Kerr modes with frequency doubling on an infinite decorated chain of three sites per cell

The a are boson annihilation operators, with no limit on the numbers n = a†a. H is the sum of h over all shifts of the site numbers by multiples of 3. Enclose the ground-state energy per cell, e₀, for
  (a) h = 6a₁†a₁ + 2a₂†a₂ + 4a₃†a₃ + 3a₁†²a₁² + a₂†²a₂² + 2a₃†²a₃² − (6a₁² + 6a₂² + 8a₃² + 2a₂†²a₁ + 2a₄†²a₁ + 3a₃†²a₂ + h.c.)
  (b) h = 2a₁†a₁ + 2a₂†a₂ + 2a₁†²a₁² + a₂†²a₂² + 3a₃†²a₃² − (2a₁² + a₂†²a₁ + a₄†²a₁ + 4a₃†²a₂ + h.c.)
  (c) h = 4a₁†a₁ + 4a₂†a₂ + a₃†a₃ + a₁†²a₁² + a₂†²a₂² + a₃†²a₃² − (8a₁² + 4a₃² + a₂†²a₁ + a₄†²a₁ + 3a₃†²a₂ + h.c.)
  (d) h = 2a₁†a₁ + a₂†a₂ + a₃†a₃ + 2a₁†²a₁² + 2a₂†²a₂² + a₃†²a₃² − (6a₁² + 6a₂² + 6a₃² + 4a₂†²a₁ + 2a₄†²a₁ + 2a₃†²a₂ + h.c.)

Bounds are rounded outwards (lower ones down, upper ones up). Percentages come from the rounded numbers as printed.

(a) With |A|² = A†A, put each term that changes the n's into a square:
  (1/3)|6a₁ − a₂²|² = 12a₁†a₁ + (1/3)a₂†²a₂² − (2a₂†²a₁ + h.c.)
  |2a₁ − a₄²|² = 4a₁†a₁ + a₄†²a₄² − (2a₄†²a₁ + h.c.)
  |3a₂ − a₃²|² = 9a₂†a₂ + a₃†²a₃² − (3a₃†²a₂ + h.c.)
  |−6 + a₁²|² = 36 + a₁†²a₁² − (6a₁² + h.c.)
  (1/2)|−12 + a₂²|² = 72 + (1/2)a₂†²a₂² − (6a₂² + h.c.)
  |−8 + a₃²|² = 64 + a₃†²a₃² − (8a₃² + h.c.)
Since a†²a² = n(n − 1), what is left, up to shifts, is −172 and a function of each whole number n:
  n₁(n₁ − 1) − 10n₁ ≥ −30, at n₁ = 5
  (1/6)n₂(n₂ − 1) − 7n₂ ≥ −77, at n₂ = 21
  4n₃ ≥ 0, at n₃ = 0
The squares are nonnegative, so adding all this gives e₀ ≥ −279.

For an upper bound, take coherent states with α = (2.2, 3.6, 3) in every cell, which replace each a and a† by its α. Then ⟨h⟩ = 6·4.84 + 2·12.96 + 4·9 + 3·23.4256 + 167.9616 + 2·81 − 12·4.84 − 12·12.96 − 16·9 − 4·28.512 − 4·10.648 − 6·32.4 = −217.4416.

Hence −279 ≤ e₀ ≤ −217.4416, a gap of 28% of the trial energy's depth below the vacuum (at 0).

(b) Take
  (1/2)|2a₁ − a₂²|² = 2a₁†a₁ + (1/2)a₂†²a₂² − (a₂†²a₁ + h.c.)
  (1/20)|5a₁ − 4a₄²|² = (5/4)a₁†a₁ + (4/5)a₄†²a₄² − (a₄†²a₁ + h.c.)
  (1/3)|4a₂ − 3a₃²|² = (16/3)a₂†a₂ + 3a₃†²a₃² − (4a₃†²a₂ + h.c.)
  (1/18)|−9 + 4a₁²|² = 9/2 + (8/9)a₁†²a₁² − (2a₁² + h.c.)
What is left, up to shifts, is −9/2 and
  (14/45)n₁(n₁ − 1) − (5/4)n₁ ≥ −113/60, at n₁ = 3
  (1/2)n₂(n₂ − 1) − (10/3)n₂ ≥ −22/3, at n₂ = 4
  nothing on site 3
So e₀ ≥ −823/60 ≥ −13.7167.

For an upper bound, take coherent states with α = (1.4, 1.8, 1.6) in every cell. Then ⟨h⟩ = 2·1.96 + 2·3.24 + 2·3.8416 + 10.4976 + 3·6.5536 − 4·1.96 − 2·4.536 − 2·2.744 − 8·4.608 = −11.0224.

Hence −13.7167 ≤ e₀ ≤ −11.0224, a gap of 24% of the trial energy's depth below the vacuum (at 0).

(c) Take
  (1/3)|3a₁ − a₂²|² = 3a₁†a₁ + (1/3)a₂†²a₂² − (a₂†²a₁ + h.c.)
  (1/4)|4a₁ − a₄²|² = 4a₁†a₁ + (1/4)a₄†²a₄² − (a₄†²a₁ + h.c.)
  (1/2)|6a₂ − a₃²|² = 18a₂†a₂ + (1/2)a₃†²a₃² − (3a₃†²a₂ + h.c.)
  (2/3)|−12 + a₁²|² = 96 + (2/3)a₁†²a₁² − (8a₁² + h.c.)
  (1/2)|−8 + a₃²|² = 32 + (1/2)a₃†²a₃² − (4a₃² + h.c.)
What is left, up to shifts, is −128 and
  (1/12)n₁(n₁ − 1) − 3n₁ ≥ −57/2, at n₁ = 18
  (2/3)n₂(n₂ − 1) − 14n₂ ≥ −242/3, at n₂ = 11
  n₃ ≥ 0, at n₃ = 0
So e₀ ≥ −1423/6 ≥ −237.1667.

For an upper bound, take coherent states with α = (3.5, 3, 3.5) in every cell. Then ⟨h⟩ = 4·12.25 + 4·9 + 12.25 + 150.0625 + 81 + 150.0625 − 16·12.25 − 8·12.25 − 2·31.5 − 2·42.875 − 6·36.75 = −184.875.

Hence −237.1667 ≤ e₀ ≤ −184.875, a gap of 28% of the trial energy's depth below the vacuum (at 0).

(d) Take
  |4a₁ − a₂²|² = 16a₁†a₁ + a₂†²a₂² − (4a₂†²a₁ + h.c.)
  (2/3)|3a₁ − a₄²|² = 6a₁†a₁ + (2/3)a₄†²a₄² − (2a₄†²a₁ + h.c.)
  (1/2)|4a₂ − a₃²|² = 8a₂†a₂ + (1/2)a₃†²a₃² − (2a₃†²a₂ + h.c.)
  (1/2)|−12 + a₁²|² = 72 + (1/2)a₁†²a₁² − (6a₁² + h.c.)
  (3/5)|−10 + a₂²|² = 60 + (3/5)a₂†²a₂² − (6a₂² + h.c.)
  (1/2)|−12 + a₃²|² = 72 + (1/2)a₃†²a₃² − (6a₃² + h.c.)
What is left, up to shifts, is −204 and
  (5/6)n₁(n₁ − 1) − 20n₁ ≥ −130, at n₁ = 12
  (2/5)n₂(n₂ − 1) − 7n₂ ≥ −171/5, at n₂ = 9
  n₃ ≥ 0, at n₃ = 0
So e₀ ≥ −1841/5 = −368.2.

For an upper bound, take coherent states with α = (3.5, 3.5, 3.5) in every cell. Then ⟨h⟩ = 2·12.25 + 12.25 + 12.25 + 2·150.0625 + 2·150.0625 + 150.0625 − 12·12.25 − 12·12.25 − 12·12.25 − 8·42.875 − 4·42.875 − 4·42.875 = −327.6875.

Hence −368.2 ≤ e₀ ≤ −327.6875, a gap of 12% of the trial energy's depth below the vacuum (at 0).